A sum of squares for a compass model on an infinite decorated chain of three sites per cell

Each site has a spin ½ with Pauli matrices X, Y, Z, and a string is a product of these. H is the sum of h over all shifts of the site numbers by multiples of 3. Enclose the ground-state energy per cell, e₀, for
  (a) h = X₁X₂ + X₁X₃ + Y₁Y₅ + Z₂Z₄ + X₂X₅
  (b) h = −Z₁Z₂ − X₁X₃ − X₁X₅ − Y₂Y₄ − X₂X₅

Bounds are rounded outwards (lower ones down, upper ones up). Unless stated otherwise, percentages come from the rounded numbers as printed.

(a) Giving each term its own lowest eigenvalue, e₀ ≥ −5. The aim is to write the energy as a constant plus squares A†A, whose means cannot be negative. H is unchanged by shifts. Average the ground state over them, and write ≃ between operators that then have equal means. In A†A, two strings with real coefficients leave a cross term only if they commute, and a relative factor i reverses that. Take
  A₁ = 5 + 4Z₂Z₄ + 4X₄X₆ + iX₁Y₂Z₄ + iY₂Z₄X₅
    A₁†A₁ = 59 + 40Z₂Z₄ + 40X₄X₆ + 8X₁X₂ + 8X₂X₅ + 8X₁Y₂Y₄X₆ + 8Y₂Y₄X₅X₆ + 2X₁X₅ ≃ 59 + 40Z₂Z₄ + 40X₁X₃ + 8X₁X₂ + 8X₂X₅ + 8X₁Y₂Y₄X₆ + 8Y₂Y₄X₅X₆ + 2X₁X₅
  A₂ = 8 + 4X₁X₂ + 5Y₁Y₅ + 4X₂X₅ − 2iZ₂Y₄X₆
    A₂†A₂ = 125 + 64X₁X₂ + 80Y₁Y₅ + 64X₂X₅ + 32X₁X₅ − 16X₁Y₂Y₄X₆ − 16Y₂Y₄X₅X₆
Let W = 2A₁†A₁ + A₂†A₂, and compare it with the energy term by term:
operator | coefficient in W | in 80h
X₁X₂ | 2·8 + 64 = 80 | 80
X₁X₃ | 2·40 = 80 | 80
Y₁Y₅ | 80 | 80
Z₂Z₄ | 2·40 = 80 | 80
X₂X₅ | 2·8 + 64 = 80 | 80
X₁Y₂Y₄X₆ | 2·8 − 16 = 0 | 0
Y₂Y₄X₅X₆ | 2·8 − 16 = 0 | 0
X₁X₅ | 2·2 + 32 = 36 | 0
1 | 2·59 + 125 = 243 | 0
So 80h ≃ W − 243 − 36X₁X₅. As ⟨W⟩ ≥ 0 and no string's mean exceeds 1 in size, e₀ ≥ (−243 − 36)/80 = −3.4875.

For an upper bound, take these blocks side by side (unnormalized, with Z = 1 on ↑), repeated every six sites:
  5|↑↑⟩ + 4|↑↓⟩ + 4|↓↑⟩ + 5|↓↓⟩ on sites 1 and 5, with ⟨X₁⟩ = ⟨X₅⟩ = 40/41, ⟨Z₁⟩ = ⟨Z₅⟩ = 0, ⟨Y₁Y₅⟩ = −9/41
  4|↑↑⟩ − 5|↑↓⟩ − 5|↓↑⟩ + 4|↓↓⟩ on sites 2 and 4, with ⟨X₂⟩ = ⟨X₄⟩ = −40/41, ⟨Y₂⟩ = ⟨Y₄⟩ = 0, ⟨Z₂Z₄⟩ = −9/41
  |↑⟩ − |↓⟩ on site 3, with ⟨X₃⟩ = −1
  |↑⟩ + |↓⟩ on site 6, with ⟨X₆⟩ = 1
A term's mean is the product of its parts' means in the blocks. The terms of h and of its shift by 3 give e₀ ≤ [(40/41)·(−40/41) + (40/41)·(−1) − 9/41 − 9/41 + (−40/41)·(40/41) + (−40/41)·(40/41) − 40/41 + (40/41)·(−40/41)]/2 = −5209/1681 ≤ −3.0987.

Hence −3.4875 ≤ e₀ ≤ −3.0987, a gap of 13% of the trial energy's depth below the spectrum's mean (at 0). A ring of 12 sites gives −3.202 (uncertified). Of the unrounded lower bound's slack in that ring, in shares rounded to add up, the squares in turn hold 24%, 69%, and the leftover terms 7%.

(b) Term by term, e₀ ≥ −5. Average as before. Take
  A₁ = 7 − 8X₂X₅ + 3iZ₂Y₄X₅ − 2iX₂Z₄Y₅
    A₁†A₁ = 126 − 112X₂X₅ − 48Y₂Y₄ − 32Z₄Z₅ ≃ 126 − 112X₂X₅ − 48Y₂Y₄ − 32Z₁Z₂
  A₂ = 6 − 3Y₂Y₄ − 2Z₄Z₅ − 5X₄X₆ + iX₂Z₄Y₅
    A₂†A₂ = 75 − 36Y₂Y₄ − 24Z₄Z₅ − 60X₄X₆ − 4X₂X₅ − 10X₂Y₄Y₅X₆ ≃ 75 − 36Y₂Y₄ − 24Z₁Z₂ − 60X₁X₃ − 4X₂X₅ − 10X₂Y₄Y₅X₆
  A₃ = 5X₂X₅ + 2iZ₁Y₂X₅ + iY₄Z₅X₆ − 5X₁X₂
    A₃†A₃ = 55 − 20Z₁Z₂ + 10X₂Y₄Y₅X₆ − 50X₁X₅
Let W = A₁†A₁ + 2A₂†A₂ + 2A₃†A₃:
operator | in W | in 120h
Z₁Z₂ | −32 + 2·(−24) + 2·(−20) = −120 | −120
X₁X₃ | 2·(−60) = −120 | −120
X₁X₅ | 2·(−50) = −100 | −120
Y₂Y₄ | −48 + 2·(−36) = −120 | −120
X₂X₅ | −112 + 2·(−4) = −120 | −120
X₂Y₄Y₅X₆ | 2·(−10) + 2·10 = 0 | 0
1 | 126 + 2·75 + 2·55 = 386 | 0
So 120h ≃ W − 386 − 20X₁X₅. Thus e₀ ≥ (−386 − 20)/120 = −203/60 ≥ −3.3834.

For an upper bound, take the state, repeated every three sites:
  4|↑↑↑⟩ − 4|↑↑↓⟩ − 5|↑↓↑⟩ + 5|↑↓↓⟩ − 5|↓↑↑⟩ + 5|↓↑↓⟩ + 4|↓↓↑⟩ − 4|↓↓↓⟩ on sites 2, 4 and 6, with ⟨X₂⟩ = ⟨X₄⟩ = −40/41, ⟨Z₂⟩ = ⟨Z₄⟩ = 0, ⟨Y₂Y₄⟩ = 9/41, ⟨X₄X₆⟩ = 40/41
This gives ⟨h⟩ = −40/41 − (−40/41)·(−40/41) − 9/41 − (−40/41)·(−40/41) = −5209/1681 ≤ −3.0987.

Hence −3.3834 ≤ e₀ ≤ −3.0987, a gap of 9.2% of the trial energy's depth below the spectrum's mean (at 0). A ring of 12 sites gives −3.198. The squares hold 31%, 35%, 27%, and the leftover terms 7%.